Ground-state bootstrap of three planar rotors with dipole-like coupling

The angles φⱼ have period 2π, and nⱼ = −i ∂/∂φⱼ has no cut-off. H = n₁² + 0.5n₂² + n₃² + V, with
  V = −9 cos(φ₁ + φ₂) − 9 cos(φ₁ + φ₃) − 3 cos(φ₁ − φ₃) − 3 cos(φ₁ − φ₂) − 9 cos(φ₂ + φ₃) − 3 cos(φ₂ − φ₃).
Bound the ground energy E₀ on both sides.

Bounds are rounded outwards (lower ones down, upper ones up). Gaps and growth factors come from the printed numbers.

The ground state is invariant under (φ₁, φ₂, φ₃) → (−φ₁, −φ₂, −φ₃), (φ₁, φ₂, φ₃) → (φ₁ + π, φ₂ + π, φ₃ + π) and (φ₁, φ₃) → (φ₃, φ₁). For an angle θ, write i[H, θ] = 2κm with [θ, m] = i, and V′ = i[m, V]. The stationarity of m sin tθ is the recursion 2κt⟨m cos tθ m⟩ = ⟨V′ sin tθ⟩ − ½κt³⟨cos tθ⟩. For instance, at t = 1:
  θ = φ₁ + φ₂: κ = 1.5, m = (2n₁ + n₂)/3, V′ = 9 sin(φ₁ + φ₂) + 6 sin(φ₁ + φ₃) + 2 sin(φ₁ − φ₃) + sin(φ₁ − φ₂) + 3 sin(φ₂ + φ₃) + sin(φ₂ − φ₃)
    ⟨m cos θ m⟩ = (18 − 2⟨cos 2φ₁⟩ − 3⟨cos(φ₁ + φ₂)⟩ + 2⟨cos(φ₁ + φ₃)⟩ + 6⟨cos(φ₁ − φ₃)⟩ + 2⟨cos 2φ₂⟩ + 4⟨cos(φ₂ + φ₃)⟩ + 12⟨cos(φ₂ − φ₃)⟩ − 18⟨cos(2φ₁ + 2φ₂)⟩ − 12⟨cos(2φ₁ + φ₂ + φ₃)⟩ − 4⟨cos(2φ₁ + φ₂ − φ₃)⟩ − 6⟨cos(φ₁ + 2φ₂ + φ₃)⟩ − 2⟨cos(φ₁ + 2φ₂ − φ₃)⟩)/12
  θ = φ₁ + φ₃: κ = 2, m = 0.5n₁ + 0.5n₃, V′ = 4.5 sin(φ₁ + φ₂) + 9 sin(φ₁ + φ₃) + 1.5 sin(φ₁ − φ₂) + 4.5 sin(φ₂ + φ₃) − 1.5 sin(φ₂ − φ₃)
    ⟨m cos θ m⟩ = (18 + 3⟨cos(φ₁ + φ₂)⟩ − 4⟨cos(φ₁ + φ₃)⟩ + 9⟨cos(φ₁ − φ₂)⟩ + 3⟨cos(φ₂ + φ₃)⟩ + 9⟨cos(φ₂ − φ₃)⟩ − 9⟨cos(2φ₁ + φ₂ + φ₃)⟩ − 18⟨cos(2φ₁ + 2φ₃)⟩ − 3⟨cos(2φ₁ − φ₂ + φ₃)⟩ − 9⟨cos(φ₁ + φ₂ + 2φ₃)⟩ − 3⟨cos(φ₁ − φ₂ + 2φ₃)⟩)/16

For a real periodic F, H is the local energy ε = (H exp F)/exp F plus a positive form in the operators ∂ⱼ − ∂ⱼF. Take
  F = 1.4 cos(φ₁ + φ₂) + 0.7 cos(φ₁ + φ₃) + 0.3 cos(φ₁ − φ₃) + 0.9 cos(φ₁ − φ₂) + 1.4 cos(φ₂ + φ₃) + 0.9 cos(φ₂ − φ₃)
  ∂₁F = −1.4 sin(φ₁ + φ₂) − 0.7 sin(φ₁ + φ₃) − 0.3 sin(φ₁ − φ₃) − 0.9 sin(φ₁ − φ₂)
  ∂₂F = −1.4 sin(φ₁ + φ₂) + 0.9 sin(φ₁ − φ₂) − 1.4 sin(φ₂ + φ₃) − 0.9 sin(φ₂ − φ₃)
  ∂₃F = −0.7 sin(φ₁ + φ₃) + 0.3 sin(φ₁ − φ₃) − 1.4 sin(φ₂ + φ₃) + 0.9 sin(φ₂ − φ₃)
  ε = −4.735 + 0.63 cos 2φ₁ − 7.95 cos(φ₁ + φ₂) − 8.86 cos(φ₁ + φ₃) − 3.785 cos(φ₁ − φ₃) − 2.9 cos(φ₁ − φ₂) − 1.26 cos 2φ₂ − 7.95 cos(φ₂ + φ₃) − 2.9 cos(φ₂ − φ₃) + 0.63 cos 2φ₃ + 1.47 cos(2φ₁ + 2φ₂) + 0.98 cos(2φ₁ + φ₂ + φ₃) + 0.42 cos(2φ₁ + φ₂ − φ₃) + 0.49 cos(2φ₁ + 2φ₃) + 0.09 cos(2φ₁ − 2φ₃) + 0.63 cos(2φ₁ − φ₂ + φ₃) + 0.27 cos(2φ₁ − φ₂ − φ₃) + 0.6075 cos(2φ₁ − 2φ₂) + 0.98 cos(φ₁ + 2φ₂ + φ₃) + 0.63 cos(φ₁ + 2φ₂ − φ₃) + 0.98 cos(φ₁ + φ₂ + 2φ₃) + 0.27 cos(φ₁ + φ₂ − 2φ₃) + 0.63 cos(φ₁ − φ₂ + 2φ₃) + 0.42 cos(φ₁ − φ₂ − 2φ₃) + 0.405 cos(φ₁ − 2φ₂ + φ₃) + 0.63 cos(φ₁ − 2φ₂ − φ₃) + 1.47 cos(2φ₂ + 2φ₃) + 0.6075 cos(2φ₂ − 2φ₃)
A sum of squares proves ε ≥ −27.69, so E₀ ≥ −27.69.

At level L, an operator O combines products of up to L of V's exponentials, and of up to L − 1 with one nⱼ. Every state has ⟨O†O⟩ ≥ 0, and the ground state is stationary and has ⟨O†[H, O]⟩ ≥ 0 too. The least and greatest ⟨H⟩ that they allow bound E₀, by exactly checked semidefinite duals. The gap is from the lower bound to the best trial energy, relative to the zero-point energy, E₀ − min V ≈ 8.93.

L | operators | lower, from ⟨O†O⟩ alone | lower | upper | gap | seconds
1 | 16 | −27.51 | −27.46 | none | 0.044 | 0.2
2 | 94 | −27.0738 | −27.0668 | −26.16 | 1.3×10⁻⁴ | 6

Trial states give E₀ ≤ −26.93 (a product state) and E₀ ≤ −27.0656 (all |nⱼ| ≤ 9). With constraints left out at level 2:

restriction | lower | distance from the best trial energy grows by
no exponential multiplies an nⱼ | −27.118 | ×44
only multiples of one term's angle | −27.0682 | ×2.2
⟨O†[H, O]⟩ ≥ 0 only at level 1, stationarity kept | −27.0733 | ×6.4
no new operator uses φ₁ + φ₃ | −27.0674 | ×1.5
no new operator uses φ₁ − φ₂ or φ₂ − φ₃ | −27.0686 | ×2.5

The constraints bound other means too. The last two columns are uncertified.

mean of | certified at level 2, with ⟨H⟩ ≤ the trial energy | an optimum of ⟨O†O⟩ ≥ 0 at level 1 | product state
cos(φ₁ − φ₂) | [0.85843, 0.85864] | 0.86 | 0.88
cos(φ₁ + φ₂) | [0.88413, 0.88425] | 0.88 | 0.88
cos(φ₁ − φ₃) | [0.83572, 0.83593] | 0.84 | 0.86
cos(φ₁ + φ₃) | [0.86641, 0.86659] | 0.87 | 0.86
n₁² | [1.5914, 1.5926] | 1.44 | 1.61
n₁n₂ | [0.2301, 0.2312] | 0.23 | 0 within 10⁻⁴

The harmonic approximation min V + ½Σω, with min V ≈ −36 and ω ≈ 4.51, 6, 7.98, gives −26.755, which is provably too high.